Turning an unconverged T2′ solve into a rigorous bound

Example 1: NiH(NH₃)⁺ with its Ni–H2 bond stretched to 2.15 Å (singlet), in 6-31G

NiH(NH₃)⁺, linear at the metal, with its Ni–H2 bond stretched from 1.52 to 2.15 Å. Its nuclei are fixed at these points, in Å:
Ni 0 0.479 0
H2 0 2.629 0
N 0 −1.491 0
H4 0.473 −1.873 0.819
H5 −0.946 −1.873 0
H6 0.473 −1.873 −0.819
We keep 18 electrons in 34 localized RHF/6-31G orbitals, and freeze 20 core electrons. Filled in Hartree–Fock: 1 = dxy(Ni), 2 = dyz(Ni), 3 = d(Ni), 4 = dxz(Ni), 5 = σ(Ni–H2), 6 = sp(N), 7 = σ(N–H4), 8 = σ(N–H5), 9 = σ(N–H6). Empty: 10 = d′(Ni), 11 = σ*(Ni–H2), 12 = σ*(N–H4), 13 = σ*(N–H5), 14 = σ*(N–H6). Outer (empty, and beyond the valence shells): 15–26 = s, px, py, pz, px′, py′, pz′, dxy, dyz, dz², dxz, dx²−y² on Ni; 27 = s on H2; 28–31 = s, px, py, pz on N; 32 = s on H4; 33 = s on H5; 34 = s on H6.

H is the Hamiltonian in these orbitals, defined by its integrals rounded to doubles, and E₀ is its lowest singlet energy, in this finite basis and not the continuum. Energies are in millihartree, measured from the Hartree–Fock energy, rounded to −1563.00974 hartree. Hartree–Fock means the solution that our iterations reach, which need not be the lowest. Bounds are proved, rounding errors included, and other numbers are only computed. The bounds are rounded outwards, and the windows between them come from the printed numbers. A solve can stop short of its optimum, usually by under 0.1 millihartree, so two solves of the same program can differ slightly.

A lower bound L comes from a semidefinite program that writes H − L as a sum of squares, plus terms that vanish at this electron number and spin. The P, Q and G conditions supply the squares O†O in which O is a sum of terms a_p a_q (P), of terms a†_p a†_q (Q), or of terms a†_p a_q and a constant (G). The T2′ condition supplies (C + u)†(C + u) + (C + v)(C + v)†, whose three-body parts cancel. Here C is a sum of cubic terms a†_p a_q a_r, and u and v are sums of single annihilators. We use the doublet part of T2′, in which C has spin ½ and is a sum of terms E_pq a_r, where E_pq = a†_p↑ a_q↑ + a†_p↓ a_q↓. The dual program minimizes the energy over one- and two-electron density matrices that give the vanishing terms a zero mean and no allowed square a negative one. No real state need have these relaxed density matrices.

An upper bound comes from a trial state, for which we try two or more choices of orbitals and starting point, suggested by a rough solve with T2′, and keep the most promising. Apart from the bound, we compute the state's second-order perturbation correction, from a random sample of its terms if there are too many to sum.

A selected-CI trial state of about 1 million determinants in natural orbitals gives E₀ ≤ −330.5, and second-order perturbation theory would lower its energy by 7.3. P, Q and G give E₀ ≥ −445.6, so the window between the bounds is 115.1 wide.

An iterative solver never satisfies the identity exactly. Any coefficients prove some bound. Subtract the Q, G and T2′ squares and the vanishing terms from H, choosing the latter so that no one-electron part is left. What remains is a constant c plus a sum over pairs of electrons of one two-electron operator K, which in an exact certificate would be the Gram matrix of the P squares. Each pair contributes at least K's lowest eigenvalue λ for its spin. A singlet of N = 18 electrons has N(N + 2)/8 = 45 singlet pairs and 3N(N − 2)/8 = 108 triplet pairs. So E₀ ≥ c + 45 λ(singlet) + 108 λ(triplet). In the tables we round c and each λ down, and work out that bound from them.

We add T2′, and solve with an augmented Lagrangian method that works on the squares' coefficients directly. It penalizes the identity's squared error, its Lagrange multipliers are the density matrices, and each step is one quasi-Newton update. We stop after various numbers of steps. The energy of the density matrices is no bound, as they aren't yet feasible or optimal.
steps | energy of the density matrices | c | λ(singlet) | λ(triplet) | E₀ ≥
20 | −291.4 | −992.98 | −71.4 | −14.0 | −5718.0
45 | −310.7 | −669.52 | −31.5 | −8.30 | −2983.5
75 | −318.9 | −537.76 | −17.8 | −5.93 | −1979.2
115 | −330.6 | −429.01 | −12.2 | −4.21 | −1432.7
165 | −345.0 | −378.51 | −9.31 | −2.18 | −1032.9
225 | −353.6 | −361.58 | −6.13 | −1.87 | −839.4
380 | −347.6 | −358.33 | −2.77 | −0.666 | −555.0
620 | −352.6 | −355.03 | −1.05 | −0.459 | −451.9
860 | −353.7 | −349.79 | −2.37 | −0.919 | −555.7

Look at step 115, where the eigenvalues cost about 45·12.2 + 108·4.21 = 1003.7. That assumes that every pair sits in K's lowest eigenvector. Here are its three lowest for each spin, with their largest components on pairs of orbitals, and the number of pairs that the trial state has in each.
spin | eigenvalue | largest components | pairs in the trial state
singlet | −12.2 | 0.93 (10,10) + 0.27 (11,10) − 0.09 (4,4) | 0.89
singlet | −6.97 | 0.26 (24,21) + 0.25 (24,18) + 0.24 (26,18) | 0.001
singlet | −6.66 | 0.29 (16,11) + 0.27 (28,27) + 0.22 (24,16) | 0.001
triplet | −4.21 | 0.69 (10,1) − 0.65 (10,2) − 0.15 (22,10) | 2.41
triplet | −3.68 | 0.68 (10,2) + 0.63 (10,1) − 0.18 (23,10) | 2.39
triplet | −1.97 | 0.74 (11,10) − 0.29 (10,6) − 0.27 (30,10) | 0.44

One remedy bounds the remainder with P, Q and G in place of P alone. We hold that step's T2′ squares fixed, multiply their sum by a factor θ, and solve the cheaper program for the other squares. Taking θ below 1 leaves a share of H to absorb the error. For an exact certificate it would cost at most (1 − θ) times the gain of T2′ over P, Q and G.
θ | E₀ ≥ | window
1 | −412.4 | 81.9
0.99 | −394.6 | 64.1
0.97 | −391.6 | 61.1
0.9 | −390.7 | 60.2
0.8 | −393.1 | 62.6

Another remedy repairs the identity. From step 115 we stop optimizing the bound, and only minimize the identity's squared error over the coefficients of all the squares.
repair steps | c | λ(singlet) | λ(triplet) | E₀ ≥
2 | −409.44 | −13.1 | −3.01 | −1324.1
5 | −401.93 | −14.4 | −2.23 | −1290.8
10 | −392.99 | −12.2 | −2.47 | −1208.8
20 | −405.88 | −2.31 | −1.21 | −640.6
40 | −395.48 | −0.605 | −0.189 | −443.2
80 | −395.62 | −0.0099 | −0.0049 | −396.6
160 | −395.61 | −0.0001 | −0.0001 | −395.7

Such a direct repair can cost the bound more than it needs to. A gradual one first goes on optimizing with the density matrices held fixed, while it raises the penalty on the error in three stages of 40 steps. Here are both, from each stop. From the 30th repair step on we check the bound now and then, until the error is negligible or we reach 300 steps, and give the best.
steps | E₀ ≥, after a direct repair | after a gradual one
20 | −573.9 | −387.2
45 | −478.0 | −378.2
75 | −434.8 | −371.2
115 | −395.7 | −364.6
165 | −375.0 | −360.3
225 | −365.7 | −357.5
380 | −357.8 | −354.4
620 | −353.5 | −352.9
860 | −352.7 | −352.6
A converged solve gives E₀ ≥ −352.5, a window of 22.0.

Example 2: nitrosamine with its N1–H5 bond stretched to 1.15 Å, in 6-31G

The definitions and methods carry over from above, with every symbol now referring to this example.

Nitrosamine (H₂N₂O, SMILES NN=O, with its heavy atoms numbered from the left), with its N1–H5 bond stretched from 1.01 to 1.15 Å. Its nuclei are fixed at these points, in Å:
N1 0.142 −1.007 0
N2 −0.483 0.14 0
O 0.215 1.138 0
H4 1.163 −1.073 0
H5 −0.495 −1.964 0
We keep 18 electrons in 28 localized RHF/6-31G orbitals, and freeze 6 core electrons. Filled in Hartree–Fock: 1 = pz(N1), 2 = σ(N1–N2), 3 = σ(N1–H4), 4 = σ(N1–H5), 5 = sp(N2), 6 = σ(N2–O), 7 = πz(N2–O), 8 = s(O), 9 = p(O). Empty: 10 = σ*(N1–N2), 11 = πz*(N1–N2–O), 12 = σ*(N1–H4), 13 = σ*(N1–H5), 14 = σ*(N2–O). Outer (empty, and beyond the valence shells): 15–18 = s, px, py, pz on N1; 19–22 = s, px, py, pz on N2; 23–26 = s, px, py, pz on O; 27 = s on H4; 28 = s on H5.

Energies are in millihartree, measured from the Hartree–Fock energy, rounded to −184.71231 hartree.

A selected-CI trial state of about 2 million determinants in localized orbitals gives E₀ ≤ −376.5, and second-order perturbation theory would lower its energy by 4.1. P, Q and G give E₀ ≥ −492.5, so the window between the bounds is 116.0 wide.

A singlet of N = 18 electrons has N(N + 2)/8 = 45 singlet pairs and 3N(N − 2)/8 = 108 triplet pairs. So E₀ ≥ c + 45 λ(singlet) + 108 λ(triplet).

We add T2′, and solve with an augmented Lagrangian method that works on the squares' coefficients directly. We stop after various numbers of steps.
steps | energy of the density matrices | c | λ(singlet) | λ(triplet) | E₀ ≥
20 | −371.3 | −1166.84 | −64.6 | −25.3 | −6806.3
45 | −381.2 | −509.09 | −15.4 | −5.49 | −1795.1
75 | −381.9 | −396.33 | −3.89 | −1.90 | −776.6
115 | −386.8 | −364.43 | −2.43 | −1.000 | −581.8
165 | −386.0 | −380.44 | −4.79 | −0.589 | −659.7
225 | −385.3 | −378.03 | −3.43 | −0.360 | −571.3
380 | −384.9 | −384.75 | −0.457 | −0.0411 | −409.8

Look at step 75, where the eigenvalues cost about 45·3.89 + 108·1.90 = 380.2.
spin | eigenvalue | largest components | pairs in the trial state
singlet | −3.89 | 0.48 (7,7) − 0.45 (11,11) − 0.30 (11,7) | 0.53
singlet | −3.36 | 0.61 (9,9) + 0.25 (11,11) − 0.25 (7,7) | 0.61
singlet | −2.92 | 0.34 (27,13) − 0.31 (21,12) + 0.28 (19,13) | 0.028
triplet | −1.90 | 0.77 (11,9) + 0.31 (9,7) + 0.18 (27,7) | 0.51
triplet | −1.54 | 0.60 (14,11) + 0.52 (11,6) − 0.37 (11,8) | 0.23
triplet | −1.28 | 0.45 (17,1) + 0.45 (13,1) + 0.41 (4,1) | 0.88

One remedy bounds the remainder with P, Q and G in place of P alone.
θ | E₀ ≥ | window
1 | −432.7 | 56.2
0.995 | −409.6 | 33.1
0.99 | −404.3 | 27.8
0.98 | −399.9 | 23.4
0.8 | −406.0 | 29.5

Another remedy repairs the identity. From step 75 we stop optimizing the bound, and only minimize the identity's squared error over the coefficients of all the squares.
repair steps | c | λ(singlet) | λ(triplet) | E₀ ≥
2 | −402.23 | −2.35 | −0.830 | −597.7
5 | −390.21 | −1.29 | −0.304 | −481.1
10 | −385.30 | −0.344 | −0.122 | −414.0
20 | −386.15 | −0.0114 | −0.0048 | −387.2
40 | −386.13 | −0.0001 | −0.0001 | −386.2

steps | E₀ ≥, after a direct repair | after a gradual one
20 | −464.4 | −387.7
45 | −393.7 | −386.1
75 | −386.2 | −385.5
115 | −385.3 | −385.0
165 | −384.9 | −384.8
225 | −384.8 | −384.7
380 | −384.7 | −384.7
A converged solve gives E₀ ≥ −384.7, a window of 8.2.

Example 3: the molecule BrH₂N (SMILES NBr) with the three bonds at N each 8° out of plane, in 6-31G*

The definitions and methods carry over from above, with every symbol now referring to this example.

The molecule BrH₂N (SMILES NBr), with the three bonds at N each 8° out of plane. Its nuclei are fixed at these points, in Å:
N 1.47 0.052 0
Br −0.405 −0.002 0
H3 1.95 −0.144 −0.875
H4 1.95 −0.144 0.875
We keep 14 electrons in 35 localized RHF/6-31G* orbitals, and freeze 30 core electrons. Filled in Hartree–Fock: 1 = p(N), 2 = σ(N–Br), 3 = σ(N–H3), 4 = σ(N–H4), 5 = s(Br), 6 = pz(Br), 7 = p(Br). Empty: 8 = σ*(N–Br), 9 = σ*(N–H3), 10 = σ*(N–H4). Outer (empty, and beyond the valence shells): 11–19 = s, px, py, pz, dxy, dyz, dz², dxz, dx²−y² on N; 20–33 = s, px, py, pz, dxy, dyz, dz², dxz, dx²−y², dxy′, dyz′, dz²′, dxz′, dx²−y²′ on Br; 34 = s on H3; 35 = s on H4.

Energies are in millihartree, measured from the Hartree–Fock energy, rounded to −2627.65280 hartree.

A selected-CI trial state of about 1 million determinants in localized orbitals gives E₀ ≤ −303.8, and second-order perturbation theory would lower its energy by 4.9. P, Q and G give E₀ ≥ −404.1, so the window between the bounds is 100.3 wide.

A singlet of N = 14 electrons has N(N + 2)/8 = 28 singlet pairs and 3N(N − 2)/8 = 63 triplet pairs. So E₀ ≥ c + 28 λ(singlet) + 63 λ(triplet).

We add T2′, and solve with an augmented Lagrangian method that works on the squares' coefficients directly. We stop after various numbers of steps.
steps | energy of the density matrices | c | λ(singlet) | λ(triplet) | E₀ ≥
20 | −304.5 | −974.16 | −52.5 | −18.5 | −3609.7
45 | −308.8 | −410.47 | −9.76 | −2.96 | −870.3
75 | −308.4 | −329.86 | −2.66 | −1.14 | −476.2
115 | −309.8 | −314.04 | −3.76 | −1.36 | −505.0
165 | −311.9 | −306.97 | −3.22 | −0.506 | −429.1
225 | −310.8 | −308.72 | −1.78 | −0.429 | −385.6
380 | −311.1 | −310.89 | −0.713 | −0.0238 | −332.4

Look at step 115, where the eigenvalues cost about 28·3.76 + 63·1.36 = 191.0.
spin | eigenvalue | largest components | pairs in the trial state
singlet | −3.76 | 0.30 (34,20) + 0.25 (34,23) + 0.24 (20,11) | 0.000
singlet | −3.21 | 0.37 (21,14) − 0.36 (20,14) − 0.31 (35,20) | 0.000
singlet | −2.95 | 0.63 (8,1) − 0.35 (28,1) − 0.31 (33,1) | 0.061
triplet | −1.36 | 0.93 (30,1) + 0.22 (25,1) − 0.11 (30,4) | 0.005
triplet | −1.08 | 0.87 (31,1) + 0.27 (33,1) + 0.24 (26,1) | 0.030
triplet | −0.745 | 0.30 (8,3) + 0.27 (8,1) − 0.25 (3,2) | 0.48

One remedy bounds the remainder with P, Q and G in place of P alone.
θ | E₀ ≥ | window
1 | −331.0 | 27.2
0.995 | −317.2 | 13.4
0.98 | −314.9 | 11.1
0.97 | −314.3 | 10.5
0.8 | −327.6 | 23.8

Another remedy repairs the identity. From step 115 we stop optimizing the bound, and only minimize the identity's squared error over the coefficients of all the squares.
repair steps | c | λ(singlet) | λ(triplet) | E₀ ≥
2 | −312.02 | −2.08 | −0.459 | −399.2
5 | −313.72 | −0.810 | −0.189 | −348.4
10 | −311.83 | −0.204 | −0.0630 | −321.6
20 | −311.33 | −0.0076 | −0.0023 | −311.7
40 | −311.33 | −0.0001 | −0.0001 | −311.4

steps | E₀ ≥, after a direct repair | after a gradual one
20 | −349.4 | −314.8
45 | −313.5 | −312.1
75 | −311.8 | −311.6
115 | −311.4 | −311.3
165 | −311.2 | −311.2
225 | −311.1 | −311.1
380 | −311.1 | −311.1
A converged solve gives E₀ ≥ −311.1, a window of 7.3.

Example 4: nitroxyl with its N–H bond stretched to 1.50 Å, in 6-31+G

The definitions and methods carry over from above, with every symbol now referring to this example.

Nitroxyl (HNO, SMILES N=O), with its N–H bond stretched from 1.06 to 1.50 Å. Its nuclei are fixed at these points, in Å:
N 0.18 0.542 0
O −0.021 −0.642 0
H −1.092 1.338 0
We keep 12 electrons in 26 localized RHF/6-31+G orbitals, and freeze 4 core electrons. Filled in Hartree–Fock: 1 = sp(N), 2 = σ(N–O), 3 = πz(N–O), 4 = σ(N–H), 5 = sp(O), 6 = p(O). Empty: 7 = σ*(N–O), 8 = πz*(N–O), 9 = σ*(N–H). Outer (empty, and beyond the valence shells): 10–17 = s, s′, px, py, pz, px′, py′, pz′ on N; 18–25 = s, s′, px, py, pz, px′, py′, pz′ on O; 26 = s on H.

Energies are in millihartree, measured from the Hartree–Fock energy, rounded to −129.65435 hartree.

A selected-CI trial state of about 500,000 determinants in natural orbitals gives E₀ ≤ −297.5, and second-order perturbation theory would lower its energy by 1.3. P, Q and G give E₀ ≥ −368.8, so the window between the bounds is 71.3 wide.

A singlet of N = 12 electrons has N(N + 2)/8 = 21 singlet pairs and 3N(N − 2)/8 = 45 triplet pairs. So E₀ ≥ c + 21 λ(singlet) + 45 λ(triplet).

We add T2′, and solve with an augmented Lagrangian method that works on the squares' coefficients directly. We stop after various numbers of steps.
steps | energy of the density matrices | c | λ(singlet) | λ(triplet) | E₀ ≥
20 | −273.5 | −854.89 | −84.0 | −26.7 | −3820.4
45 | −300.7 | −430.27 | −26.5 | −5.75 | −1245.6
75 | −304.0 | −316.05 | −7.69 | −1.34 | −537.9
115 | −303.2 | −297.71 | −3.63 | −0.816 | −410.7
165 | −304.5 | −294.25 | −2.35 | −0.689 | −374.7
225 | −303.2 | −299.78 | −2.65 | −0.714 | −387.6
380 | −301.6 | −301.82 | −0.825 | −0.289 | −332.2
620 | −301.5 | −301.51 | −2.22 | −0.597 | −375.0
860 | −301.5 | −301.27 | −0.927 | −0.105 | −325.5

Look at step 75, where the eigenvalues cost about 21·7.69 + 45·1.34 = 221.8.
spin | eigenvalue | largest components | pairs in the trial state
singlet | −7.69 | 0.65 (9,9) − 0.32 (26,9) − 0.25 (4,4) | 0.28
singlet | −4.62 | 0.33 (16,11) − 0.26 (17,14) + 0.22 (11,11) | 0.000
singlet | −3.27 | 0.54 (17,9) − 0.54 (17,1) − 0.16 (17,15) | 0.001
triplet | −1.34 | 0.71 (9,8) − 0.31 (17,9) + 0.25 (8,6) | 0.077
triplet | −1.19 | 0.48 (14,9) + 0.41 (17,9) + 0.32 (9,8) | 0.093
triplet | −1.18 | 0.73 (17,3) + 0.19 (14,3) − 0.15 (17,8) | 0.016

One remedy bounds the remainder with P, Q and G in place of P alone.
θ | E₀ ≥ | window
1 | −332.2 | 34.7
0.995 | −324.3 | 26.8
0.99 | −320.7 | 23.2
0.95 | −311.8 | 14.3
0.8 | −315.6 | 18.1

Another remedy repairs the identity. From step 75 we stop optimizing the bound, and only minimize the identity's squared error over the coefficients of all the squares.
repair steps | c | λ(singlet) | λ(triplet) | E₀ ≥
2 | −316.97 | −4.54 | −0.717 | −444.6
5 | −307.58 | −2.08 | −0.468 | −372.4
10 | −303.86 | −0.359 | −0.125 | −317.1
20 | −303.28 | −0.0339 | −0.0055 | −304.3
40 | −303.16 | −0.0002 | −0.0001 | −303.2

steps | E₀ ≥, after a direct repair | after a gradual one
20 | −381.0 | −305.3
45 | −316.7 | −302.9
75 | −303.2 | −302.4
115 | −302.3 | −302.0
165 | −301.9 | −301.8
225 | −301.7 | −301.6
380 | −301.6 | −301.6
620 | −301.5 | −301.5
860 | −301.5 | −301.5
A converged solve gives E₀ ≥ −301.5, a window of 4.0.

Example 5: formaldoxime with its N–O bond stretched to 1.55 Å, in 6-31G

The definitions and methods carry over from above, with every symbol now referring to this example.

Formaldoxime (CH₃NO, SMILES C=NO), with its N–O bond stretched from 1.39 to 1.55 Å. Its nuclei are fixed at these points, in Å:
C −0.129 −1.194 0
N 0.525 −0.122 0
O −0.31 1.184 0
H4 −1.214 −1.25 0
H5 0.443 −2.105 0
H6 0.346 1.895 0
We keep 18 electrons in 30 localized RHF/6-31G orbitals, and freeze 6 core electrons. Filled in Hartree–Fock: 1 = σ(C–N), 2 = πz(C–N), 3 = σ(C–H4), 4 = σ(C–H5), 5 = sp(N), 6 = σ(N–O), 7 = sp(O), 8 = pz(O), 9 = σ(O–H6). Empty: 10 = σ*(C–N), 11 = πz*(C–N), 12 = σ*(C–H4), 13 = σ*(C–H5), 14 = σ*(N–O), 15 = σ*(O–H6). Outer (empty, and beyond the valence shells): 16–19 = s, px, py, pz on C; 20–23 = s, px, py, pz on N; 24–27 = s, px, py, pz on O; 28 = s on H4; 29 = s on H5; 30 = s on H6.

Energies are in millihartree, measured from the Hartree–Fock energy, rounded to −168.75094 hartree.

A selected-CI trial state of about 500,000 determinants in localized orbitals gives E₀ ≤ −360.4, and second-order perturbation theory would lower its energy by 6.5. P, Q and G give E₀ ≥ −467.5, so the window between the bounds is 107.1 wide.

A singlet of N = 18 electrons has N(N + 2)/8 = 45 singlet pairs and 3N(N − 2)/8 = 108 triplet pairs. So E₀ ≥ c + 45 λ(singlet) + 108 λ(triplet).

We add T2′, and solve with an augmented Lagrangian method that works on the squares' coefficients directly. We stop after various numbers of steps.
steps | energy of the density matrices | c | λ(singlet) | λ(triplet) | E₀ ≥
20 | −354.1 | −1138.94 | −54.1 | −23.5 | −6111.5
45 | −362.7 | −536.83 | −15.4 | −4.24 | −1687.8
75 | −370.7 | −403.62 | −3.54 | −1.38 | −712.0
115 | −374.7 | −358.78 | −2.01 | −0.643 | −518.7
165 | −371.0 | −368.65 | −2.24 | −0.543 | −528.1
225 | −371.4 | −367.43 | −2.84 | −0.427 | −541.4
380 | −371.0 | −370.76 | −0.320 | −0.0315 | −388.6

Look at step 75, where the eigenvalues cost about 45·3.54 + 108·1.38 = 308.3.
spin | eigenvalue | largest components | pairs in the trial state
singlet | −3.54 | 0.36 (17,15) + 0.31 (21,15) + 0.27 (28,20) | 0.004
singlet | −3.33 | 0.72 (11,11) − 0.26 (2,2) + 0.23 (19,11) | 0.16
singlet | −3.20 | 0.33 (28,15) + 0.24 (30,12) + 0.24 (16,15) | 0.018
triplet | −1.38 | 0.83 (29,7) − 0.25 (13,7) − 0.21 (29,9) | 0.016
triplet | −1.13 | 0.54 (15,8) − 0.40 (11,5) + 0.34 (14,11) | 0.19
triplet | −1.07 | 0.58 (11,5) + 0.39 (14,11) + 0.37 (11,1) | 0.25

One remedy bounds the remainder with P, Q and G in place of P alone.
θ | E₀ ≥ | window
1 | −431.6 | 71.2
0.98 | −385.2 | 24.8
0.95 | −378.6 | 18.2
0.9 | −381.2 | 20.8
0.8 | −389.6 | 29.2

Another remedy repairs the identity. From step 75 we stop optimizing the bound, and only minimize the identity's squared error over the coefficients of all the squares.
repair steps | c | λ(singlet) | λ(triplet) | E₀ ≥
2 | −384.89 | −2.32 | −0.606 | −554.8
5 | −377.38 | −0.842 | −0.226 | −439.7
10 | −372.15 | −0.215 | −0.0508 | −387.4
20 | −372.14 | −0.0046 | −0.0023 | −372.6
40 | −372.12 | −0.0001 | −0.0001 | −372.2

steps | E₀ ≥, after a direct repair | after a gradual one
20 | −436.7 | −375.5
45 | −377.0 | −372.3
75 | −372.2 | −371.7
115 | −371.5 | −371.3
165 | −371.2 | −371.1
225 | −371.0 | −371.0
380 | −371.0 | −371.0
A converged solve gives E₀ ≥ −371.0, a window of 10.6.

Example 6: the penta-2,4-dieniminium ion with its C4–C5–N–H13 dihedral at 80°, in the valence orbitals of 6-31G

The definitions and methods carry over from above, with every symbol now referring to this example.

The penta-2,4-dieniminium ion (C₅H₈N⁺, SMILES C=C/C=C/C=[NH2+], with its heavy atoms numbered from the left), turned about its C5–N bond so that the dihedral C4–C5–N–H13 is 80° (from 0°). Its nuclei are fixed at these points, in Å:
C1 0.453 −0.303 −3.043
C2 0.512 0.315 −1.85
C3 −0.001 −0.279 −0.666
C4 0.041 0.319 0.566
C5 −0.476 −0.299 1.709
N −0.456 0.235 2.898
H7 0.845 0.156 −3.935
H8 0.011 −1.28 −3.155
H9 0.961 1.295 −1.766
H10 −0.449 −1.261 −0.761
H11 0.486 1.3 0.667
H12 −0.925 −1.283 1.616
H13 −1.142 0.932 3.166
H14 0.236 −0.023 3.589
We keep 32 electrons in 32 localized RHF/6-31G valence orbitals, freeze 12 core electrons and leave out everything beyond the span of the intrinsic atomic orbitals (built on a minimal ANO-RCC basis). Filled in Hartree–Fock: 1 = σ(C1–C2), 2 = π(C1–C2), 3 = σ(C1–H7), 4 = σ(C1–H8), 5 = σ(C2–C3), 6 = σ(C2–H9), 7 = σ(C3–C4), 8 = π(C3–C4–C5), 9 = σ(C3–H10), 10 = σ(C4–C5), 11 = σ(C4–H11), 12 = σ(C5–N), 13 = σ(C5–H12), 14 = p(N), 15 = σ(N–H13), 16 = σ(N–H14). Empty: 17 = σ*(C1–C2), 18 = π*(C1–C2), 19 = σ*(C1–H7), 20 = σ*(C1–H8), 21 = σ*(C2–C3), 22 = σ*(C2–H9), 23 = π*(C3–C4), 24 = σ*(C3–C4), 25 = σ*(C3–H10), 26 = π*(C4–C5), 27 = σ*(C4–C5), 28 = σ*(C4–H11), 29 = σ*(C5–N), 30 = σ*(C5–H12), 31 = σ*(N–H13), 32 = σ*(N–H14).

Energies are in millihartree, measured from the Hartree–Fock energy, rounded to −248.04527 hartree.

A selected-CI trial state of about 2 million determinants in localized orbitals gives E₀ ≤ −383.3, and second-order perturbation theory would lower its energy by 4.7. P, Q and G give E₀ ≥ −573.1, so the window between the bounds is 189.8 wide.

A singlet of N = 32 electrons has N(N + 2)/8 = 136 singlet pairs and 3N(N − 2)/8 = 360 triplet pairs. So E₀ ≥ c + 136 λ(singlet) + 360 λ(triplet).

We add T2′, and solve with an augmented Lagrangian method that works on the squares' coefficients directly. We stop after various numbers of steps.
steps | energy of the density matrices | c | λ(singlet) | λ(triplet) | E₀ ≥
20 | −388.3 | −1634.53 | −32.6 | −17.7 | −12440.2
45 | −397.8 | −604.06 | −11.3 | −3.36 | −3350.5
75 | −404.1 | −421.48 | −4.77 | −1.97 | −1779.4
115 | −398.5 | −386.02 | −4.26 | −1.34 | −1447.8
165 | −395.4 | −402.11 | −2.93 | −0.639 | −1030.7
225 | −395.8 | −396.58 | −0.567 | −0.282 | −575.3
380 | −395.3 | −396.15 | −0.142 | −0.0618 | −437.8

Look at step 45, where the eigenvalues cost about 136·11.3 + 360·3.36 = 2746.4.
spin | eigenvalue | largest components | pairs in the trial state
singlet | −11.3 | 0.41 (23,18) + 0.38 (2,2) + 0.34 (8,8) | 0.44
singlet | −8.43 | 0.54 (26,14) − 0.42 (14,14) + 0.25 (23,14) | 0.44
singlet | −6.26 | 0.55 (15,15) − 0.45 (14,12) + 0.35 (15,14) | 0.78
triplet | −3.36 | 0.37 (26,1) + 0.37 (17,2) − 0.32 (26,17) | 0.30
triplet | −3.28 | 0.52 (14,12) + 0.50 (16,14) + 0.41 (15,14) | 2.19
triplet | −2.94 | 0.33 (26,5) + 0.29 (27,18) − 0.28 (26,4) | 0.19

One remedy bounds the remainder with P, Q and G in place of P alone.
θ | E₀ ≥ | window
1 | −708.7 | 325.4
0.97 | −498.5 | 115.2
0.95 | −474.6 | 91.3
0.9 | −455.9 | 72.6
0.8 | −450.9 | 67.6

Another remedy repairs the identity. From step 45 we stop optimizing the bound, and only minimize the identity's squared error over the coefficients of all the squares.
repair steps | c | λ(singlet) | λ(triplet) | E₀ ≥
2 | −528.93 | −8.99 | −2.09 | −2504.0
5 | −470.81 | −7.68 | −1.42 | −2026.5
10 | −396.18 | −5.07 | −1.07 | −1470.9
20 | −422.82 | −0.301 | −0.188 | −531.5
40 | −420.00 | −0.0063 | −0.0027 | −421.9
80 | −419.95 | −0.0001 | −0.0001 | −420.0

steps | E₀ ≥, after a direct repair | after a gradual one
20 | −499.6 | −401.6
45 | −420.0 | −397.4
75 | −403.8 | −396.4
115 | −399.2 | −395.7
165 | −397.3 | −395.4
225 | −395.8 | −395.3
380 | −395.3 | −395.3
A converged solve gives E₀ ≥ −395.3, a window of 12.0.